Rotating before bounding: an Ising model with transverse fields on some sites on the complete bipartite graph of 2 + 3 sites

Each site has a spin ½ with Pauli matrices X, Y, Z, and a string is a product of these. Enclose the lowest eigenvalue E₀ of
  (a) H = Z₁Z₃ + Z₁Z₄ + Z₁Z₅ + Z₂Z₃ + Z₂Z₄ + Z₂Z₅ − X₁ − 3X₄
  (b) H = 4Z₁Z₃ + 4Z₁Z₄ + 4Z₁Z₅ + 4Z₂Z₃ + 4Z₂Z₄ + 4Z₂Z₅ − 3X₁ − 4X₅
  (c) H = −Z₁Z₃ − Z₁Z₄ − Z₁Z₅ − Z₂Z₃ − Z₂Z₄ − Z₂Z₅ − 3X₁ − 2X₄

Bounds, including intermediate ones, are rounded outwards (lower ones down, upper ones up). Percentages come from the rounded numbers as printed.

(a) A sum Σ aP of mutually anticommuting strings squares to Σ a², so it is at least −√(Σ a²). Splitting the terms into such groups,
  −X₁ + Z₁Z₃ ≥ −√(1 + 1) = −√2
  −3X₄ + Z₁Z₄ ≥ −√(9 + 1) = −√10
  Z₂Z₃ + Z₂Z₄ + Z₁Z₅ + Z₂Z₅ ≥ −4 (term by term)
and E₀ ≥ −4 − √2 − √10 ≥ −8.5765.

A unitary U = exp(iθG/2) keeps the spectrum but changes this bound, so G and θ can be chosen to improve it. A string P that anticommutes with G becomes U†PU = cP + i·sPG, where c = cos θ and s = sin θ. G = Z₁Y₄ with c = 0.96, s = −0.28 sends
  Z₁Z₄ → 0.96Z₁Z₄ − 0.28X₄, Z₂Z₄ → 0.96Z₂Z₄ − 0.28Z₁Z₂X₄, −X₁ → −0.96X₁ + 0.28Y₁Y₄, −3X₄ → −2.88X₄ − 0.84Z₁Z₄
and gives H′ = Z₁Z₃ + 0.12Z₁Z₄ − 3.16X₄ + Z₁Z₅ + Z₂Z₃ + 0.96Z₂Z₄ − 0.28Z₁Z₂X₄ + Z₂Z₅ − 0.96X₁ + 0.28Y₁Y₄.

Grouping again,
  −0.96X₁ + Z₁Z₃ ≥ −1.387
  Z₂Z₃ ≥ −1
  −3.16X₄ + 0.96Z₂Z₄ + 0.28Y₁Y₄ ≥ −3.315
  −0.28Z₁Z₂X₄ + 0.12Z₁Z₄ ≥ −0.305
  Z₁Z₅ ≥ −1
  Z₂Z₅ ≥ −1
so E₀ ≥ −8.007.

For an upper bound, use the original H and take these blocks side by side (unnormalized, with Z = 1 on ↑):
  5|↑↓⟩ + |↓↓⟩ on sites 1 and 3, with ⟨X₁⟩ = 5/13, ⟨Z₁⟩ = 12/13, ⟨Z₃⟩ = −1, ⟨Z₁Z₃⟩ = −12/13
  |↑↑↓⟩ + 2|↑↓↓⟩ on sites 2, 4 and 5, with ⟨Z₂⟩ = 1, ⟨X₄⟩ = 4/5, ⟨Z₄⟩ = ⟨Z₂Z₄⟩ = −3/5, ⟨Z₅⟩ = ⟨Z₂Z₅⟩ = −1
A term's mean is the product of its parts' means in the blocks. This gives ⟨H⟩ = −12/13 + (12/13)·(−3/5) + (12/13)·(−1) − 1 − 3/5 − 1 − 5/13 − 3·(4/5) = −506/65 ≤ −7.7846.

Hence −8.007 ≤ E₀ ≤ −7.7846, a gap of 2.9% of the trial energy's depth below the spectrum's mean (at 0). Numerically (uncertified) E₀ ≈ −7.8041, so the lower bound has 91% of the slack.

(b) Grouping the terms,
  −3X₁ + 4Z₁Z₃ ≥ −√(9 + 16) = −5
  −4X₅ + 4Z₁Z₅ ≥ −√(16 + 16) = −4√2
  4Z₂Z₃ + 4Z₁Z₄ + 4Z₂Z₄ + 4Z₂Z₅ ≥ −16 (term by term)
and E₀ ≥ −21 − 4√2 ≥ −26.6569.

G = Z₁Y₅ with c = 0.6, s = 0.8 sends
  4Z₁Z₅ → 2.4Z₁Z₅ + 3.2X₅, 4Z₂Z₅ → 2.4Z₂Z₅ + 3.2Z₁Z₂X₅, −3X₁ → −1.8X₁ − 2.4Y₁Y₅, −4X₅ → −2.4X₅ + 3.2Z₁Z₅
and gives H′ = 4Z₁Z₃ + 4Z₁Z₄ + 5.6Z₁Z₅ + 0.8X₅ + 4Z₂Z₃ + 4Z₂Z₄ + 2.4Z₂Z₅ + 3.2Z₁Z₂X₅ − 1.8X₁ − 2.4Y₁Y₅.

Grouping again,
  −1.8X₁ + 3.2Z₁Z₂X₅ + 5.6Z₁Z₅ ≥ −6.697
  4Z₁Z₃ ≥ −4
  4Z₂Z₃ ≥ −4
  4Z₁Z₄ − 2.4Y₁Y₅ ≥ −4.665
  4Z₂Z₄ ≥ −4
  0.8X₅ + 2.4Z₂Z₅ ≥ −2.53
so E₀ ≥ −25.892.

For an upper bound, use the original H and take these blocks side by side:
  7|↑↓⟩ + |↓↓⟩ on sites 1 and 3, with ⟨X₁⟩ = 7/25, ⟨Z₁⟩ = 24/25, ⟨Z₃⟩ = −1, ⟨Z₁Z₃⟩ = −24/25
  |↑↓↑⟩ + 4|↑↓↓⟩ on sites 2, 4 and 5, with ⟨Z₂⟩ = 1, ⟨Z₄⟩ = ⟨Z₂Z₄⟩ = −1, ⟨X₅⟩ = 8/17, ⟨Z₅⟩ = ⟨Z₂Z₅⟩ = −15/17
This gives ⟨H⟩ = 4·(−24/25) + 4·(24/25)·(−1) + 4·(24/25)·(−15/17) + 4·(−1) + 4·(−1) + 4·(−15/17) − 3·(7/25) − 4·(8/17) = −25.32.

Hence −25.892 ≤ E₀ ≤ −25.32, a gap of 2.3% of the trial energy's depth below the spectrum's mean (at 0). Numerically E₀ ≈ −25.3345, so the lower bound has 97% of the slack.

(c) Grouping the terms,
  −3X₁ − Z₁Z₃ ≥ −√(9 + 1) = −√10
  −2X₄ − Z₁Z₄ ≥ −√(4 + 1) = −√5
  −Z₂Z₃ − Z₂Z₄ − Z₁Z₅ − Z₂Z₅ ≥ −4 (term by term)
and E₀ ≥ −4 − √5 − √10 ≥ −9.3984.

G = Y₁Z₄ with c = 0.96, s = 0.28 sends
  −Z₁Z₃ → −0.96Z₁Z₃ − 0.28X₁Z₃Z₄, −Z₁Z₄ → −0.96Z₁Z₄ − 0.28X₁, −Z₁Z₅ → −0.96Z₁Z₅ − 0.28X₁Z₄Z₅, −3X₁ → −2.88X₁ + 0.84Z₁Z₄, −2X₄ → −1.92X₄ − 0.56Y₁Y₄
and gives H′ = −0.96Z₁Z₃ − 0.28X₁Z₃Z₄ − 0.12Z₁Z₄ − 3.16X₁ − 0.96Z₁Z₅ − 0.28X₁Z₄Z₅ − Z₂Z₃ − Z₂Z₄ − Z₂Z₅ − 1.92X₄ − 0.56Y₁Y₄.
G = Y₁Z₃ with c = 0.96, s = 0.28 sends
  −0.96Z₁Z₃ → −0.9216Z₁Z₃ − 0.2688X₁, −0.28X₁Z₃Z₄ → −0.2688X₁Z₃Z₄ + 0.0784Z₁Z₄, −0.12Z₁Z₄ → −0.1152Z₁Z₄ − 0.0336X₁Z₃Z₄, −3.16X₁ → −3.0336X₁ + 0.8848Z₁Z₃, −0.96Z₁Z₅ → −0.9216Z₁Z₅ − 0.2688X₁Z₃Z₅, −0.28X₁Z₄Z₅ → −0.2688X₁Z₄Z₅ + 0.0784Z₁Z₃Z₄Z₅
and gives H″ = −0.0368Z₁Z₃ − 3.3024X₁ − 0.3024X₁Z₃Z₄ − 0.0368Z₁Z₄ − 0.9216Z₁Z₅ − 0.2688X₁Z₃Z₅ − 0.2688X₁Z₄Z₅ + 0.0784Z₁Z₃Z₄Z₅ − Z₂Z₃ − Z₂Z₄ − Z₂Z₅ − 1.92X₄ − 0.56Y₁Y₄.

Grouping again,
  −3.3024X₁ − 0.56Y₁Y₄ − 0.9216Z₁Z₅ ≥ −3.475
  −0.0368Z₁Z₃ − 0.2688X₁Z₃Z₅ ≥ −0.272
  −Z₂Z₃ ≥ −1
  −1.92X₄ − Z₂Z₄ ≥ −2.165
  −0.0368Z₁Z₄ − 0.2688X₁Z₄Z₅ ≥ −0.272
  −0.3024X₁Z₃Z₄ + 0.0784Z₁Z₃Z₄Z₅ ≥ −0.313
  −Z₂Z₅ ≥ −1
so E₀ ≥ −8.497.

For an upper bound, use the original H and take these blocks side by side:
  |↑↓⟩ + 2|↓↓⟩ on sites 1 and 3, with ⟨X₁⟩ = 4/5, ⟨Z₁⟩ = −3/5, ⟨Z₃⟩ = −1, ⟨Z₁Z₃⟩ = 3/5
  |↓↑↓⟩ + 2|↓↓↓⟩ on sites 2, 4 and 5, with ⟨Z₂⟩ = ⟨Z₅⟩ = −1, ⟨X₄⟩ = 4/5, ⟨Z₄⟩ = −3/5, ⟨Z₂Z₄⟩ = 3/5, ⟨Z₂Z₅⟩ = 1
This gives ⟨H⟩ = −3/5 − (−3/5)·(−3/5) − (−3/5)·(−1) − (−1)·(−1) − 3/5 − 1 − 3·(4/5) − 2·(4/5) = −8.16.

Hence −8.497 ≤ E₀ ≤ −8.16, a gap of 4.1% of the trial energy's depth below the spectrum's mean (at 0). Numerically E₀ ≈ −8.2028, so the lower bound has 87% of the slack.